Weighted clusters for the SU(3) Heisenberg model on the quartz net

SU(3) spins, each with three colours, sit on the infinite quartz net (a chiral four-coordinated net). Its 3D cell has three sites (A1 to A3), and A2(−1,−1,0) is A2 shifted by (−1,−1,0) cells. Each cell's six bonds are equivalent, with J = 1: A1–A2, A1–A2(−1,−1,0), A1–A3(0,0,1), A1–A3(0,−1,1), A2–A3, A2–A3(1,0,0).
H = Σ J Pᵢⱼ counts each bond once. Pᵢⱼ swaps two sites' colours. Bound the ground-state energy per site, e.

Bounds are rounded outwards (lower ones down, upper ones up), and a tiny safety margin can shift even round values. Unless stated otherwise, gaps and percentages come from the printed numbers.

Let p be the mean of ⟨P⟩ over the bonds. Then e = 2p. The contents of Young diagrams with at most three rows show 4p ≥ −2 on a four-arm star (A1, A2, A3(0,0,1), A2(−1,−1,0), A3(0,−1,1)). Multiplying by 0.5 gives e ≥ −1.0000.

Any state bounds e from above. These repeat a unit along the given cell vectors, perhaps with commuting or disjoint gates on top, so that interval arithmetic can evaluate them on the infinite lattice.
optimized unit | repeated by | e ≤
three unentangled spins | (1,0,0) (0,1,0) (0,0,1) | 10⁻⁶
one 9-site cluster | (1,1,−1) (1,0,1) (0,1,1) | −0.4506
two 9-site clusters joined by six 3-site gates | (2,0,−1) (1,2,0) (1,0,1) | −0.5295

For Anderson's cluster bound, spread one cell's total coupling, 6 for p, over the matching terms in a cluster, to make an operator W. Averaged over its symmetry copies, ⟨W⟩ = 3e in the ground state, so e ≥ λ/3 for its lowest eigenvalue λ. The weights can be tuned, and other terms added with weights that cancel over equivalent places, since neither changes that average. These are five of 34 clusters tried with tuned weights, each the best trade-off of bound and simplicity in its size range, except IV, picked as a weaker contrast:
I, A1 with its four neighbours: A1, A2, A3(0,0,1), A2(−1,−1,0), A3(0,−1,1)
II, A1 with its four neighbours and two further sites: A1, A2(−1,−1,0), A2, A3(0,−1,1), A3(0,0,1), A2(−1,−1,1), A2(0,0,1)
III, a bond with its six neighbours: A1, A2, A3, A3(0,0,1), A1(1,1,0), A2(−1,−1,0), A3(1,0,0), A3(0,−1,1)
IV, A1 with its four neighbours and four further sites: A1, A2, A3(0,0,1), A2(−1,−1,0), A3(0,−1,1), A3(1,0,0), A2(−1,0,1), A2(0,−1,1), A3(−1,−1,0)
V, a bond with its six neighbours and two further sites: A1, A2, A3, A3(0,0,1), A1(1,1,0), A2(−1,−1,0), A3(1,0,0), A3(0,−1,1), A1(0,1,0), A2(−1,0,0)

The table has certified lower bounds on e, with the number of free weights in brackets. The gap is from a row's best bound to the best trial state's energy, relative to 1.1962, that state's depth below the infinite-temperature energy 2/3.
cluster | sites | bonds | equal weights | tuned weights | added pair terms | added three-site terms | gap | seconds
I | 5 | 4 | −1.0001 | none free | none free | none free | 39% | <0.1
II | 7 | 6 | −1.2783 | −1.0001 (2) | −1.0001 (5) | −0.9990 (10) | 39% | 0.5
III | 8 | 7 | −1.0949 | −0.9740 (3) | −0.9527 (6) | −0.9420 (12) | 34% | 0.6
IV | 9 | 8 | −1.3471 | −1.0001 (1) | −1.0001 (2) | −0.9968 (4) | 39% | 0.8
V | 10 | 10 | −1.2107 | −0.9690 (5) | −0.9445 (13) | not run | 35% | 2
On III, tuned weights close 21% of the gap from −1.0949, added pair terms 3.8% and added three-site terms 1.9%. The 8 sites of III beat the 9 of IV by 0.0548.

Number the sites of III from 1 to 8. Each row's terms share its weight evenly.
for | terms | equal weight | mean in a ground state of that W | tuned weight
p | 1–2 | 6/7 | 0.018 | 1.8
p | 1–4, 2–3 | 12/7 | −0.707 | 1.4
p | 1–6, 2–5 | 12/7 | −0.682 | 1.4
p | 1–8, 2–7 | 12/7 | −0.536 | 1.4
Equal weights let p be −0.707 on 1–4 but 0.018 on the equivalent 1–2. Tuning gives these two terms the weights 0.70 and 1.8, and both means become −0.487 in a mixture of the tuned W's lowest states. For the Young diagrams [4,2,2], [3,3,2], [6,1,1], [5,2,1], [4,3,1], W's lowest levels are −2.9228, −2.9129, −2.7785, −2.5971, −2.4716, and no other sector goes below the least of them. With these rounded weights, interval Cholesky factorization proves W ≥ −2.9229, so e ≥ −0.9743. The table's −0.9740 comes from a separate certificate, with the weights tuned to seven decimals.

That optimum still tells apart operators that the lattice makes equivalent. Added terms equalize the sets (a), (b) and (c) in turn.
set | added terms | mean just before its turn | weight
(a) | P on 1–7, 2–8 | 0.406 | 0.085
(a) | P on 3–5, 4–6 | 0.000 | −0.085
(b) | P on 1–5, 2–6 | 0.327 | 0.085
(b) | P on 3–7, 4–8 | −0.159 | −0.085
(c) | P on 1–3, 2–4 | 0.241 | 0.085
(c) | P on 5–7, 6–8 | −0.427 | −0.085
The four earlier weights are now 1.504, 1.499, 1.498, 1.499. With this rounding, W ≥ −2.8589, so e ≥ −0.9530, a gain of 0.0213. With unrounded weights, the three steps bring 40.5%, 25.0% and 34.5% of the gain. The table's −0.9527 comes from a separate certificate, with the weights tuned to seven decimals.

The best lower bound is the table's entry for III with added three-site terms, whose certificate isn't printed. So −0.9420 ≤ e ≤ −0.5295, which is 0.5295 to 0.9420 below the unentangled state's 0. Diagonalizing 9 sites with periods (1,1,−1) (1,0,1) (0,1,1) gives an uncertified −0.8712.